Carrying a lower bound's operators from one molecule to another: one C–N π bond and one N–H σ bond of the molecule N=CS with its H4–N–C–S dihedral at 0°

The molecule CH₃NS (SMILES N=CS), with its H4–N–C–S dihedral at 0°. Bond lengths in Å: N–C 1.24; N–H4 1.02. We keep 4 electrons in 4 atom-centred combinations of RHF/def2-SVP orbitals, and freeze the other 28. They are 1 = sp(N→H4), 2 = s(H4), 3 = p(N), 4 = p(C).

Let a_p and b_p remove an up and a down electron from orbital p, and E_pq = a_p†a_q + b_p†b_q. Then H = Σ h_pq E_pq + ½ Σ (pq|rs) (E_pq E_rs − δ_qr E_ps) is defined by these rounded integrals, with h_pq = h_qp and (pq|rs) = (qp|rs) = (rs|pq). Any others are set to zero. That can drop small repulsion integrals. With that and the rounding, this H is only a model of the active space. Energies are in millihartree.
h11 = −2283, h22 = −1598, h33 = −1975, h44 = −1326, h12 = −451, h34 = −167
(11|11) = 947, (11|22) = 529, (11|33) = 706, (11|44) = 341, (22|22) = 784, (22|33) = 403, (22|44) = 246, (33|33) = 707, (33|44) = 359, (44|44) = 612
(12|12) = 18, (13|13) = 69, (14|14) = 2, (23|23) = 5, (34|34) = 7
(11|34) = −14, (22|12) = 33, (33|12) = −14, (33|34) = −7, (44|12) = −2, (44|34) = −7
(12|34) = 2, (13|14) = −5, (13|23) = 3, (13|24) = 2

E₀ is the lowest energy of this finite-basis H for 4 electrons with total spin 0. ⟨H⟩ is linear in the moments γ_pq = ⟨E_pq⟩ and Γ(pq|rs) = ⟨E_pq E_rs⟩ − δ_qr γ_ps, the spin-free one- and two-electron reduced density matrices (RDMs). As H is real, we can take the state to be real, with γ_pq = γ_qp and Γ(pq|rs) = Γ(rs|pq) = Γ(qp|sr). Minimizing ⟨H⟩ over all values of the moments that meet a chosen set of necessary conditions is a semidefinite program, and gives a lower bound (the variational 2-RDM method, or bootstrap).

Our operators are the excitations E_pq, the triplet excitations M_pq = √6 b_p†a_q, the singlet pairs S_pq = b_q a_p + b_p a_q, the triplet pairs T_pq = √6 a_q a_p, the hole pairs S† and T†, and c_p = √2 a_p and c†. The square roots only clear fractions. Averaging a state over all directions of its spin leaves γ and Γ unchanged, so we always do so, for trial states too. Then γ and Γ determine the averages of our operators' products. Normal ordering gives
⟨E_pq†E_rs⟩ = δ_pr γ_qs + Γ(qp|rs)
⟨M_pq†M_rs⟩ = 3δ_pr γ_qs − Γ(qp|rs) − 2Γ(qs|rp)
⟨S_pq†S_rs⟩ = Γ(pr|qs) + Γ(ps|qr)
⟨T_pq†T_rs⟩ = Γ(pr|qs) − Γ(ps|qr)
For holes, add 2δ_pq w_rs + 2δ_rs w_pq − δ_ps w_rq − δ_rq w_ps to each Γ(pq|rs), where w = δ − γ.

The N-representability conditions that we impose are:
- Sum rules, two for the number of electrons and one for the total spin: Σ γ_pp = 4, Σ_r Γ(pq|rr) = 3γ_pq and Σ_r Γ(pr|rq) = 0.
- Box bounds: 0 ≤ γ_pp ≤ 2, 0 ≤ Γ(pp|qq) ≤ 4, and any other γ is within ±1 and Γ within ±2.
- ⟨A†A⟩ ≥ 0 for each single operator A above.
- The square O†O has ⟨O†O⟩ ≥ 0 for every real combination O of the operators in a chosen basis, so that their moment matrix ⟨A†B⟩ is positive semidefinite. It has a block for each type of operator, and the constant 1 counts as type E. Complete blocks give the P (S, T), Q (S†, T†) and G (E, M) conditions.

This H is small enough to diagonalize, so we do that first. To make a trial state, we take the main kets of the exact lowest state, and optimize and round their amplitudes. This trial state, which we don't normalize, gives an upper bound. In its kets, pq creates the singlet pair a_p†b_q† + a_q†b_p†, and pp creates a_p†b_p†.
ψ = 100|11 34⟩ + 95|12 34⟩ + 78|12 33⟩ + 76|11 33⟩ + 62|11 44⟩ + 58|22 34⟩ + 55|22 33⟩ + 50|12 44⟩ + 28|22 44⟩ + 5|13 24⟩
Its energy is U ≈ −5651.095, and its correlation energy, counted from the determinant of its most occupied natural orbitals, is 46. The orbitals hold 1.21, 0.79, 1.12 and 0.88 electrons. By the gap we mean U minus the lower bound, and by a gain or loss a rise or fall of the lower bound. We also solve with complete blocks beforehand, and use that bound and E₀ to judge our progress and decide when to stop.

We start with these operators in the basis:
Complete blocks: S, T
The bound is then −5953.

At each step we look for single operators or small groups that would rule out the current minimizer, and shortlist them, mainly by cheap estimates that use ψ. We try each candidate by solving again, and keep the one that raises the bound most per operator. Those that we show or work through are picked afterwards: the winner, and a sample that favours large gains and violations. Choices are made before rounding, and ties or very near ties are broken arbitrarily. Gains, losses and computed bounds follow from the rounded gaps, so a very small gain or loss shows as zero. Moments, matrix entries, weights and other diagnostics are each rounded from unrounded values, so they can disagree in the last digits, or show as zero when small. Numbers are computed in floating point unless they are called proved. Proved bounds are rounded outwards, and the windows between them come from the printed numbers, as do percentages. By the minimizer we mean the optimal moments, taken near their analytic centre if they aren't unique.

The dual solution is a certificate: it writes ⟨H⟩ as the bound plus nonnegative terms, such as weighted squares. A term's slack is its value in ψ, so the slacks add up to the gap and show where the bound, or ψ, falls short. In a tight certificate, an operator's square can therefore have a large weight only if the operator nearly annihilates ψ. A certificate's split into squares isn't unique, so squares that we quote in different places can come from different splits.

Step 1. The gap is 302. We try 22 candidates, and show 8.
Terms with most slack, taking at most one from each block: the square of S22 + 0.37 S33 + 0.37 S11 + 0.31 S44 + … with weight 70 has 78; the square of M14 with weight 53 has 51.
(a) The minimizer has Γ(12|44) = 1.50 (0.83 in ψ; coefficient −4 in ⟨H⟩, counting every term with this moment), Γ(22|44) = 1.47 (0.66 in ψ), Γ(11|44) = 1.52 (1.09 in ψ), γ44 = 1.00, Γ(14|41) = −0.04, Γ(14|42) = 0.00 and Γ(24|42) = 0.04. For O = M14 + M24,
⟨O†O⟩ = [3γ44 − 2Γ(11|44) − Γ(14|41)] + [3γ44 − 2Γ(22|44) − Γ(24|42)] − 2[2Γ(12|44) + Γ(14|42)] = 0.00 + 0.02 − 6.00 = −5.98, against 0.14 in ψ.
Adding M14 and M24 gains 202.
(b) The minimizer has Γ(12|43) = 1.52 (0.94 in ψ; coefficient 4 in ⟨H⟩), Γ(13|42) = −0.04 (−0.45 in ψ; coefficient 4 in ⟨H⟩), γ11 = 1.00, γ22 = 1.00, Γ(11|33) = 1.47 and Γ(13|31) = 0.04. For O = M31 + M42,
⟨O†O⟩ = [3γ11 − 2Γ(11|33) − Γ(13|31)] + [3γ22 − 2Γ(22|44) − Γ(24|42)] − 2[2Γ(12|43) + Γ(13|42)] = 0.02 + 0.02 − 6.00 = −5.96, against 0.21 in ψ.
Adding M31 and M42 gains 167.
(c) The minimizer has Γ(34|44) = 0.00 (0.37 in ψ; coefficient −14 in ⟨H⟩), Γ(33|44) = 0.00 (0.67 in ψ), Γ(34|43) = 0.00 (0.66 in ψ; coefficient 7 in ⟨H⟩), γ33 = 1.00, γ34 = 1.00 and Γ(44|44) = 0.00. For O = S34† + S44†,
⟨O†O⟩ = [2 − γ33 − γ44 + Γ(33|44) + Γ(34|43)] + [4 − 4γ44 + 2Γ(44|44)] + 2[2Γ(34|44) − 2γ34] = 0.00 + 0.00 − 4.00 = −4.00, against 0.04 in ψ.
Adding S34† and S44† gains 198.
Gains from other candidates: E11 and E44 → 95; M32 and M41 → 172; M32 and M42 → 161; S11† and S12† → 143; S12† and S22† → 168.
We keep M14 and M24. The operator M24 + 1.2 M14 puts an electron into the bonding combination of s(H4) and sp(N→H4), φ2 + 1.2φ1 (where φ_p is orbital p), which already holds 1.98 electrons. So its square averages to only 0.064 in ψ, against 1.7 for M24 alone. The new certificate has M24 in the square of M14 + 0.68 M24, with weight 62.

Step 2. The gap is 99.9. We try 22 candidates, and show 8.
Slack in each block or other part of the certificate, leaving out any that rounds to zero: single operators 3, M 3, S 71, T 23.
(a) The minimizer has Γ(13|14) = −0.62 (0.00 in ψ; coefficient −10 in ⟨H⟩) and Γ(14|23) = −0.60 (0.00 in ψ; coefficient 0 in ⟨H⟩). For A = M14, B = M31 and C = M24,
⟨A†A⟩ = 3γ44 − 2Γ(11|44) − Γ(14|41) = 0.72
⟨A†B⟩ = −3Γ(13|14) = 1.85, ⟨B†B⟩ = 3γ11 − 2Γ(11|33) − Γ(13|31) = 1.69
⟨A†C⟩ = −2Γ(12|44) − Γ(14|42) = −1.07, ⟨B†C⟩ = −Γ(13|24) − 2Γ(14|23) = 1.79, ⟨C†C⟩ = 3γ44 − 2Γ(22|44) − Γ(24|42) = 1.57
So O = A − 0.9B + 0.8C has ⟨O†O⟩ = −4.5, against 1.4 in ψ.
Adding M31 gains 27.6.
(b) The minimizer has Γ(13|24) = −0.60 (0.00 in ψ; coefficient 4 in ⟨H⟩), Γ(22|33) = 1.47 (0.92 in ψ), Γ(14|23) = −0.60 (0.00 in ψ; coefficient 0 in ⟨H⟩), γ22 = 0.85, γ44 = 0.77, Γ(11|44) = 1.14, Γ(14|41) = −0.68 and Γ(23|32) = −0.58. For O = M32 − 0.9 M14,
⟨O†O⟩ = [3γ22 − 2Γ(22|33) − Γ(23|32)] + 0.81[3γ44 − 2Γ(11|44) − Γ(14|41)] + 1.8[2Γ(13|24) + Γ(14|23)] = 0.19 + 0.58 − 3.24 = −2.47, against 1.7 in ψ.
Adding M32 gains 26.7.
(c) The minimizer has Γ(13|14) = −0.62 (0.00 in ψ; coefficient −10 in ⟨H⟩), γ11 = 1.15, Γ(13|31) = −0.50, Γ(14|42) = −0.28 and Γ(24|42) = −0.08. For O = E14 + 0.8 E31 + 0.6 E24,
⟨O†O⟩ = [γ44 + Γ(14|41)] + 0.64[γ11 + Γ(13|31)] + 0.36[γ44 + Γ(24|42)] + 1.6Γ(13|14) + 1.2Γ(14|42) + 0.96Γ(13|24) = 0.09 + 0.42 + 0.25 − 0.99 − 0.34 − 0.58 = −1.15, against 0.37 in ψ.
Adding E14, E24 and E31 gains 26.4.
Gains from other candidates: E13, E23 and E41 → 18.4; E14 and E31 → 14.2; E14, E32 and E41 → 21.9; M13 → 5.1; S11†, S33† and S34† → 38.8.
We keep M31, which moves an electron from sp(N→H4) to p(N) and flips its spin.

In tables, O combines the new operators, and perhaps some already in the basis, so that its square has a negative average at the minimizer.

Steps 3 to 17, showing only what we keep:
step | gap | add | O | ⟨O†O⟩ | in ψ | gain
3 | 72.3 | M13 | M13 + M24 | −0.42 | 0.21 | 11.5
4 | 60.8 | E11, E12, E22, E33 | E22 + 0.9 E12 − 0.9 E33 − 0.5 E11 | −0.90 | 0.33 | 27.5
5 | 33.3 | E21 | E22 + 0.7 E12 − 0.6 E11 − 0.5 E21 − 0.3 E33 | −0.067 | 0.026 | 8.7
6 | 24.59 | M41 | M31 + 0.9 M41 − 0.4 M13 | −0.26 | 0.45 | 2.15
7 | 22.44 | S34†, S44† | S44† + 0.7 S34† | −0.17 | 0.026 | 7.32
8 | 15.12 | M23 | M13 + 0.9 M23 − 0.2 M31 | −0.28 | 0.12 | 2.43
9 | 12.69 | M32 | M32 + 0.9 M14 + 0.7 M24 − 0.6 M31 | −0.51 | 0.10 | 0.99
10 | 11.70 | M33, M34 | M34 − 0.5 M33 | −0.11 | 0.014 | 3.03
11 | 8.67 | S11†, S12†, S33† | S11† + 0.6 S12† + 0.2 S33† | −0.087 | 0.020 | 2.00
12 | 6.67 | M11, M12, M21 | M34 + 0.9 M12 − 0.8 M11 − 0.5 M33 − 0.4 M21 | −0.18 | 0.059 | 1.48
13 | 5.19 | E34 | E22 − 0.8 E33 + 0.7 E12 + 0.5 E34 − 0.44 E11 − 0.44 E21 | −0.037 | 0.027 | 0.32
14 | 4.87 | 1 | E11 + E22 − 2 | −0.0042 | 0 | 0.68
15 | 4.19 | E43 | E22 − 0.9 E33 + 0.45 E12 − 0.3 E21 + 0.3 E34 − 0.22 E43 | −0.0047 | 0.0027 | 0.39
16 | 3.80 | E13, E24 | E13 + 0.9 E24 | −0.020 | 0.036 | 0.26
17 | 3.54 | E23 | E13 + 0.5 E24 + 0.32 E23 | −0.0092 | 0.014 | 0.26

With 28 operators added, the gap is 3.28. We stop here, and accept this gap against the 1.934 that complete blocks would leave. We try removing each operator in turn, and drop 11 that add little. We keep these, with a gap of 3.32:
Complete blocks: S
Block E: all but E14, E31, E32, E41, E42 and E44
Block M: M11, M12, M21, M33, M34
Block S†: S11†, S12†, S33†, S34†, S44†
Block T: T12, T34

The sum-of-squares certificate for the conditions that we chose, rounded to rational numbers and verified in exact arithmetic, proves E₀ ≥ −5654.42. These are some of its main squares:
weight | operator | slack
414 | E22 + 0.43 E11 + 0.42 E33 − 1.88 + … | 0.08
336 | E11 + 0.59 E33 − 0.48 E12 − 1.64 + … | 0.11
68 | M11 − 0.7 M12 + 0.52 M21 − 0.05 M33 + … | 0.27
63 | S12 − 0.75 S11 − 0.31 S22 − 0.08 S33 + … | 0.36
The sum E11 + E22 counts the electrons in sp(N→H4) and s(H4) together, and that number fluctuates much less than its parts: its variance is 0 in ψ, against 0.39 for E22 alone.
The operator E11 − 1.2 E12 takes an electron from the antibonding combination of sp(N→H4) and s(H4), φ1 − 1.2φ2, which holds only 0.019 electrons. So its square averages to only 0.057 in ψ, against 1.9 for E11 alone.
The operator M11 + 0.8 M21 puts an electron into the bonding combination of sp(N→H4) and s(H4), φ1 + 0.8φ2, which already holds 1.98 electrons. So its square averages to only 0.043 in ψ, against 1.7 for M11 alone.

With the trial state, we have proved −5654.42 ≤ E₀ ≤ −5651.09, a window of 3.33, or 7.2% of ψ's correlation energy. Our earlier diagonalization gave E₀ ≈ −5651.36, so the lower bound is off by 3.06 and the upper by 0.27.

The next molecule: The cation C₃H₆N⁺ (SMILES C=C[NH+]=C, with its heavy atoms numbered from the left). Bond lengths in Å: N–C4 1.28. We keep 4 electrons in 4 atom-centred combinations of RHF/cc-pVDZ orbitals, and freeze the other 26. They are 1 = sp(N→C4), 2 = sp(C4→N), 3 = p(N), 4 = p(C4). We choose molecules whose active orbitals, when localized, have the same pattern of σ and π bonds, if any. We number each one's orbitals to match the last as well as we can, by their integrals and mean-field density, and carry each operator over by those numbers. H now has these integrals:
h11 = −2845, h22 = −2234, h33 = −2423, h44 = −1927, h12 = −703, h34 = −159
(11|11) = 1021, (11|22) = 591, (11|33) = 738, (11|44) = 426, (22|22) = 814, (22|33) = 441, (22|44) = 610, (33|33) = 720, (33|44) = 353, (44|44) = 592
(12|12) = 19, (13|13) = 87, (14|14) = 2, (23|23) = 6, (24|24) = 71, (34|34) = 6
(11|12) = 20, (11|34) = −4, (22|12) = 35, (22|34) = 3, (33|34) = −10, (44|12) = 8, (44|34) = −5
(12|34) = 7, (13|14) = 5, (13|23) = 8, (13|24) = 24, (14|23) = 3, (14|24) = 4, (23|24) = 12

As before, we first diagonalize H, solve with complete blocks, and make a trial state:
ψ = 50|11 34⟩ + 50|12 33⟩ + 46|11 33⟩ + 45|12 34⟩ + 43|22 33⟩ + 29|22 34⟩ + 26|11 44⟩ + 18|12 44⟩ + 10|22 44⟩ + 3|13 24⟩ − 2|11 22⟩
Its energy is U ≈ −7855.133, and its correlation energy, counted from the determinant of its most occupied natural orbitals, is 48. The orbitals hold 1.17, 0.83, 1.31 and 0.69 electrons.

With the same 33 operators, the bound is −7864.17 and the gap is 9.04. This is what removing some of them would lose, for the last H and for this one:
operator | loss before | loss now
E23 | 0.29 | 0.07
E24 | 0.87 | 0.40
E43 | 1.17 | 3.74
M12 | 1.73 | 1.43
M33 | 1.10 | 0.92
M34 | 1.03 | 0.31
S13 | 1.04 | 5.85
S14 | 1.35 | 11.07
S33 | 15.29 | 23.2

Step 1. The gap is 9.04. We try 20 candidates, and show 9.
(a) The minimizer has Γ(23|23) = −0.12 (−0.01 in ψ; coefficient 6 in ⟨H⟩) and Γ(13|23) = −0.05 (0.01 in ψ; coefficient 16 in ⟨H⟩). For A = S33†, B = S12†, C = S22† and D = S34†,
⟨A†A⟩ = 4 − 4γ33 + 2Γ(33|33) = 0.25
⟨A†B⟩ = 2Γ(13|23) = −0.10, ⟨B†B⟩ = 2 − γ11 − γ22 + Γ(11|22) + Γ(12|21) = 1.09
⟨A†C⟩ = 2Γ(23|23) = −0.24, ⟨B†C⟩ = −2γ12 + 2Γ(12|22) = −1.15, ⟨C†C⟩ = 4 − 4γ22 + 2Γ(22|22) = 1.27
⟨A†D⟩ = −2γ34 + 2Γ(33|34) = −0.53, ⟨B†D⟩ = Γ(13|24) + Γ(14|23) = −0.05, ⟨C†D⟩ = 2Γ(23|24) = −0.19, ⟨D†D⟩ = 2 − γ33 − γ44 + Γ(33|44) + Γ(34|43) = 1.17
So O = A + 0.8B + 0.8C + 0.5D has ⟨O†O⟩ = −0.69, against 0.026 in ψ.
Adding S22† gains 4.05.
(b) The minimizer has Γ(14|42) = −0.355 (−0.339 in ψ; coefficient 8 in ⟨H⟩) and Γ(12|34) = 0.747 (0.776 in ψ; coefficient 14 in ⟨H⟩). For A = T14, B = T24 and C = T13,
⟨A†A⟩ = Γ(11|44) − Γ(14|41) = 1.305
⟨A†B⟩ = Γ(12|44) − Γ(14|42) = 1.025, ⟨B†B⟩ = Γ(22|44) − Γ(24|42) = 0.818
⟨A†C⟩ = Γ(11|34) − Γ(13|41) = 1.590, ⟨B†C⟩ = Γ(12|34) − Γ(14|32) = 1.148, ⟨C†C⟩ = Γ(11|33) − Γ(13|31) = 2.21
So O = A − 0.9B − 0.27C has ⟨O†O⟩ = −0.017, against 0.0092 in ψ.
Adding T13, T14 and T24 gains 0.15, though none of them helps alone.
Gains from other candidates: E31 and E32 → 4.06; E32 → 1.70; E32 and E42 → 3.62; E42 → 0.30; M13, M23 and M32 → 1.46; M22 → 0.25; T13†, T23† and T24† → 0.15.
We keep S22†, which puts a singlet pair into sp(C4→N). The operator S22† + 1.2 S12† puts an electron into the bonding combination of sp(C4→N) and sp(N→C4), φ2 + 1.2φ1, which already holds 1.99 electrons. So its square averages to only 0.036 in ψ, against 1.3 for S22† alone. The new certificate has S22† in the square of S12† + 0.96 S22† + 0.81 S44† + 0.74 S34† + …, with weight 13, and its cross terms with S22† supply 51 of the coefficient 70 of Γ(12|22) in ⟨H⟩.

Step 2. The gap is 4.99. We try 17 candidates, and show 7.
Slack by part: single operators 0.5, E 0.6, M 0.6, S 2.1, S† 1.0, T 0.2.
Terms with most slack: the square of S23 − 0.96 S13 + 0.57 S24 − 0.37 S14 with weight 70 has 1.3; the square of S33† + 0.84 S11† − 0.82 S22† − 0.81 S44† + … with weight 11 has 0.9; the square of M11 + 0.7 M21 + 0.68 M34 − 0.36 M33 + … with weight 32 has 0.37.
(a) The minimizer has Γ(13|31) = −0.785 (−0.761 in ψ; coefficient 87 in ⟨H⟩) and Γ(12|33) = 1.273 (1.279 in ψ; coefficient 0 in ⟨H⟩). For A = S13† and B = S23†,
⟨A†A⟩ = 2 − γ11 − γ33 + Γ(11|33) + Γ(13|31) = 0.1964
⟨A†B⟩ = −γ12 + Γ(12|33) + Γ(13|32) = −0.3166, ⟨B†B⟩ = 2 − γ22 − γ33 + Γ(22|33) + Γ(23|32) = 0.496
So O = A + 0.6B has ⟨O†O⟩ = −0.0050, against 0.0071 in ψ.
Adding S13† and S23† gains 0.09, though neither helps alone.
(b) The minimizer has Γ(24|42) = −0.308 (−0.287 in ψ; coefficient 71 in ⟨H⟩) and Γ(14|42) = −0.347 (−0.339 in ψ; coefficient 8 in ⟨H⟩). For A = E24, B = E14 and C = E23,
⟨A†A⟩ = γ44 + Γ(24|42) = 0.387
⟨A†B⟩ = Γ(14|42) = −0.347, ⟨B†B⟩ = γ44 + Γ(14|41) = 0.309
⟨A†C⟩ = γ34 + Γ(23|42) = 0.512, ⟨B†C⟩ = Γ(14|32) = −0.410, ⟨C†C⟩ = γ33 + Γ(23|32) = 0.78
So O = A + 0.8B − 0.2C has ⟨O†O⟩ = −0.013, against 0.0034 in ψ.
Adding E14 gains 1.28.
Gains from other candidates: E14, E31 and E32 → 2.08; M43 → 0.14; S13†, S14† and S23† → 0.09; T13, T14 and T24 → 0.09; T13†, T23† and T24† → 0.09.
We keep E14, which moves an electron from p(C4) to sp(N→C4). The operator E14 + 0.8 E24 puts an electron into the bonding combination of sp(N→C4) and sp(C4→N), φ1 + 0.8φ2, which already holds 1.98 electrons. So its square averages to only 0.0078 in ψ, against 0.29 for E14 alone. The new certificate has E14 in the square of E14 + 0.81 E24 − 0.48 E13 − 0.39 E23, with weight 109, and its cross terms with E14 supply −105 of the coefficient −318 of γ34 in ⟨H⟩.

Step 3. The gap is 3.71. We try 13 candidates, and show 10.
Terms with most slack: the square of S33† − 0.88 S22† − 0.78 S44† + 0.76 S11† + … with weight 12 has 0.8; the square of S23 − 0.69 S13 − 0.68 S14 + 0.56 S24 with weight 54 has 0.7.
The off-diagonal moments that lower the minimizer's energy most, relative to ψ, are Γ(13|13) = −0.027 (−0.007 in ψ; coefficient 87 in ⟨H⟩), Γ(24|24) = −0.024 (−0.004 in ψ; coefficient 71 in ⟨H⟩), Γ(13|31) = −0.771 (−0.761 in ψ; coefficient 87 in ⟨H⟩) and Γ(24|42) = −0.296 (−0.287 in ψ; coefficient 71 in ⟨H⟩).
add | O | ⟨O†O⟩ | in ψ | gain
E31 | E24 + 0.9 E14 − 0.2 E23 − 0.07 E31 | −0.0017 | 0.0031 | 0.16
E31, E32 | E32 − 0.9 E31 + 0.7 E14 + 0.7 E24 | −0.012 | 0.017 | 0.80
E31, E32, E41 | E31 − 0.8 E32 − 0.6 E14 − 0.6 E24 + 0.2 E41 | −0.018 | 0.0082 | 1.23
E31, E32, E41, E42 | E32 − 0.8 E31 + 0.6 E42 − 0.42 E41 + 0.13 E24 | −0.0095 | 0.010 | 1.97
E31, E42 | E24 + 0.6 E14 − 0.5 E31 + 0.4 E13 − 0.4 E42 | −0.0056 | 0.0046 | 0.25
E41 | E13 − 0.6 E14 + 0.5 E23 − 0.03 E41 | −0.00070 | 0.0019 | 0.09
E42 | E13 − 0.6 E14 + 0.5 E23 − 0.05 E42 | −0.0010 | 0.0025 | 0.13
M22 | M11 + 0.72 M22 − 0.63 M34 − 0.43 M12 + 0.26 M33 | −0.0017 | 0.0080 | 0.04
M43 | M11 + 0.7 M21 + 0.5 M33 + 0.5 M43 − 0.4 M12 | −0.0055 | 0.015 | 0.11
M44 | M44 + 0.9 M34 + 0.62 M33 + 0.6 M12 − 0.4 M11 | −0.0032 | 0.015 | 0.04
We keep E31, E32, E41 and E42. To see why E42 and E41 go together, note that E42|12 33⟩ = E41|11 33⟩. These kets have amplitudes 50 and 46 in ψ, so they cancel in E42 − 1.1 E41. Its square averages to 0.079 in ψ, against 0.54 for E42 alone. The new certificate has E41 in the square of E42 + 0.91 E32 − 0.68 E13 − 0.52 E41 + …, with weight 78.

With 6 operators added, the gap is 1.741. We stop here, and accept this gap against the 1.220 that complete blocks would leave. We try removing each operator in turn, but drop none.

The sum-of-squares certificate for the conditions that we chose, rounded to rational numbers and verified in exact arithmetic, proves E₀ ≥ −7856.875. These are some of its main squares:
weight | operator | slack
602 | E11 + 0.51 E33 − 0.48 E12 − 1.61 + … | 0.25
144 | E22 + 0.64 E12 − 0.35 E21 − 1.39 + … | 0.10
141 | E13 + 0.57 E24 − 0.43 E42 + 0.39 E23 + … | 0.16
74 | M11 − 0.74 M12 − 0.51 M34 + 0.45 M21 + … | 0.27

With the trial state, we have proved −7856.875 ≤ E₀ ≤ −7855.133, a window of 1.742, or 3.6% of ψ's correlation energy. Our earlier diagonalization gave E₀ ≈ −7855.412, so the lower bound is off by 1.463 and the upper by 0.279.

The next molecule: The cation CHOS⁺ (SMILES O[C+]=S), with its O–C bond stretched from 1.22 to 1.35 Å. Bond lengths in Å: C–S 1.51. We keep 4 electrons in 4 atom-centred combinations of RHF/6-31G* orbitals, and freeze the other 26. They are 1 = sp(C→O), 2 = sp(O→C), 3 = p(C), 4 = p(S). H now has these integrals:
h11 = −2193, h22 = −2309, h33 = −1968, h44 = −1530, h12 = −577, h13 = 14, h14 = −17, h23 = −18, h24 = −11, h34 = −116
(11|11) = 820, (11|22) = 574, (11|33) = 615, (11|44) = 270, (22|22) = 1077, (22|33) = 418, (22|44) = 210, (33|33) = 628, (33|44) = 308, (44|44) = 494
(12|12) = 18, (13|13) = 69, (14|14) = 2, (23|23) = 3, (24|24) = 2, (34|34) = 7
(11|12) = 35, (11|13) = 5, (11|14) = −2, (11|24) = 2, (11|34) = −17, (22|12) = −4, (22|13) = 9, (22|14) = −2, (22|23) = −2, (22|24) = 6, (22|34) = −24, (33|12) = 6, (33|13) = 7, (33|24) = 2, (33|34) = −2, (44|12) = −2, (44|13) = 3, (44|34) = 9
(13|14) = −8, (13|24) = 2, (23|24) = −2

As before, we first diagonalize H, solve with complete blocks, and make a trial state:
ψ = 100|22 34⟩ + 99|12 34⟩ + 89|12 44⟩ + 87|22 44⟩ + 66|11 34⟩ + 65|11 44⟩ + 54|22 33⟩ + 48|12 33⟩ + 31|11 33⟩ + 5|13 24⟩ − 5|14 22⟩ + 4|11 24⟩ − 3|23 44⟩ − 3|33 44⟩ − 2|13 44⟩
Its energy is U ≈ −6798.758, and its correlation energy, counted from the determinant of its most occupied natural orbitals, is 39. The orbitals hold 0.84, 1.16, 0.81 and 1.19 electrons.

With the same 39 operators, the bound is −6801.77 and the gap is 3.01. This is what removing some of them would lose, for the last H and for this one:
operator | loss before | loss now
E11 | 26.62 | 1.57
E13 | 0.716 | 0.48
E31 | 0.750 | 0.20
E42 | 0.735 | 0.46
M34 | 1.179 | 0.48
S11 | 0.371 | 0.20
S14 | 0.822 | 0.02
S23 | 0.290 | 0.10
S34 | 0.284 | 0.74
S22† | 0.189 | 0.23

We add nothing here, and accept this gap against the 1.807 that complete blocks would leave. We try removing each operator in turn, and drop S14, S24 and S11†, which add little. The gap is then 3.07.

The sum-of-squares certificate for the conditions that we chose, rounded to rational numbers and verified in exact arithmetic, proves E₀ ≥ −6801.83. These are some of its main squares:
weight | operator | slack
618 | E11 + 0.34 E22 + 0.34 E21 − 1.55 + … | 0.23
316 | E22 − 0.51 E21 + 0.35 E12 − 1.08 + … | 0.21
133 | M11 + 0.66 M21 − 0.54 M12 − 0.05 M34 | 0.42
26 | M34 − 0.91 M33 + 0.05 M12 + … | 0.26

With the trial state, we have proved −6801.83 ≤ E₀ ≤ −6798.75, a window of 3.08, or 7.9% of ψ's correlation energy. Our earlier diagonalization gave E₀ ≈ −6798.99, so the lower bound is off by 2.84 and the upper by 0.24.

Here is a summary, with the gap that each H has if we give it the final basis, or complete blocks:
molecule | gap at first | added | dropped | kept | gap then | with the final basis | with complete blocks
1 | 302 | 28 | 11 | 33 | 3.32 | 2.641 | 1.934
2 | 9.04 | 6 | 0 | 39 | 1.741 | 3.74 | 1.220
3 | 3.01 | 0 | 3 | 36 | 3.07 | 3.07 | 1.807